The octupole polarizability of a two-scale Coulomb well, in three dimensions

One particle moves in the 3D continuum with H = −½∇² + V and V = −1/(2r) + [3/8 − 1/(2r)]/[1 + (1/2) exp(r/2)]. The positive function ψ = exp(−r) + (1/2) exp(−r/2) solves Hψ = Eψ with E = −1/8, and so is the ground state. For W = r³ P₃(cos θ), bound α = 2⟨Wψ|(H − E)⁻¹|Wψ⟩/⟨ψ|ψ⟩ from both sides, using only averages in ψ. Bounds are rounded outwards. Widths are taken from the printed bounds; other table entries, intermediate steps and diagnostics use unrounded values.

As an exception, percentages come from the printed numbers.

The density ψ² has ⟨r⁴⟩ = 88555/522, ⟨r⁵⟩ = 3444007/3132, ⟨r⁶⟩ = 19608757/2349, ⟨r⁷⟩ ≈ 72521.8 and ⟨r⁸⟩ ≈ 708275. With u = rψ′/ψ, ⟨u²r⁴⟩ = 5464277/2349, ⟨u²r⁵⟩ = 30537311/1566 and ⟨u²r⁶⟩ ≈ 185870, and by parts ⟨2urᵏ⟩ = −(k + 3)⟨rᵏ⟩. The angular factor Y = P₃(cos θ) has mean square 1/7, and −r²∇²Y = 12Y.

For a trial response Fψ, the energy above E is ½⟨|∇F|²⟩, so Hylleraas's principle reads α ≥ ⟨4FW − |∇F|²⟩. With F = f(r)Y this is (1/7)⟨4fr³ − f′² − 12f²/r²⟩. The best multiple of r³ gives Kirkwood's α ≥ (1/7)×(39217514/2349)²/(619885/174) ≈ 11170. Adding r⁴ gives the matrix [3562.56, 26390.9; 26390.9, 233736] and source v = (39217514/2349, 113569183/783), so f = 0.5468 r³ + 0.5588 r⁴ and α ≥ (1/7)×90180.5 ≈ 12882.

From above, take any flow J that carries the induced charge, −∇·(ψ²J) = 2ψ²W. Then ⟨4FW − |∇F|²⟩ = ⟨|J|² − |J − ∇F|²⟩, so α ≤ ⟨|J|²⟩ (Thomson's principle), with no need for a gap. For J = aY r̂ + br∇Y, any a(r) fixes 12b = 2r⁴ + ra′ + (2 + 2u)a, and α ≤ (1/7)⟨a² + 12b²⟩. A purely angular flow gives α ≤ (1/21)⟨r⁸⟩ = 475353575/14094 ≈ 33730. For a = cr², the bound is (1/84)[2.83310×10⁶ − 2×83477.0c + Bc²], with B = 4×(5464277/2349) − 28×(88555/522) = 10699178/2349. At c ≈ 18.33 it is α ≤ 15520. Two terms have B = [10699178/2349, 8878184/261; 8878184/261, 26191627/87] and the source 5v, so a = 2.157 r² + 2.165 r³ and α ≤ 12891.

With n terms on each side (powers 3, 4, 5, 6, … in f, and one lower in a):
n | ms | α ≥ | α ≤ | width/α
1 | 2 | 11100 | 15600 | 35%
2 | 2 | 12882.9 | 12890.3 | 0.057%
3 | 4 | 12884.97 | 12885.81 | 0.0065%
4 | 7 | 12884.97 | 12885.34 | 0.0029%
6 | 20 | 12885.13 | 12885.26 | 0.0010%
8 | 30 | 12885.1621 | 12885.1694 | 5.7×10⁻⁵%
12 | 66 | 12885.16273 | 12885.16330 | 4.4×10⁻⁶%

Before rounding, the width is exactly ⟨|J − ∇F|²⟩. The flow accounts for 60% of it at n = 1 and 69% at n = 2. Kirkwood's value, 11177.2, is 13% too low. Read backwards with the last row, Unsöld's α ≤ 2⟨W²⟩/Δ limits the gap Δ from E to this channel's spectrum to at most 0.1852, which says less than the continuum's threshold, 1/8 above E.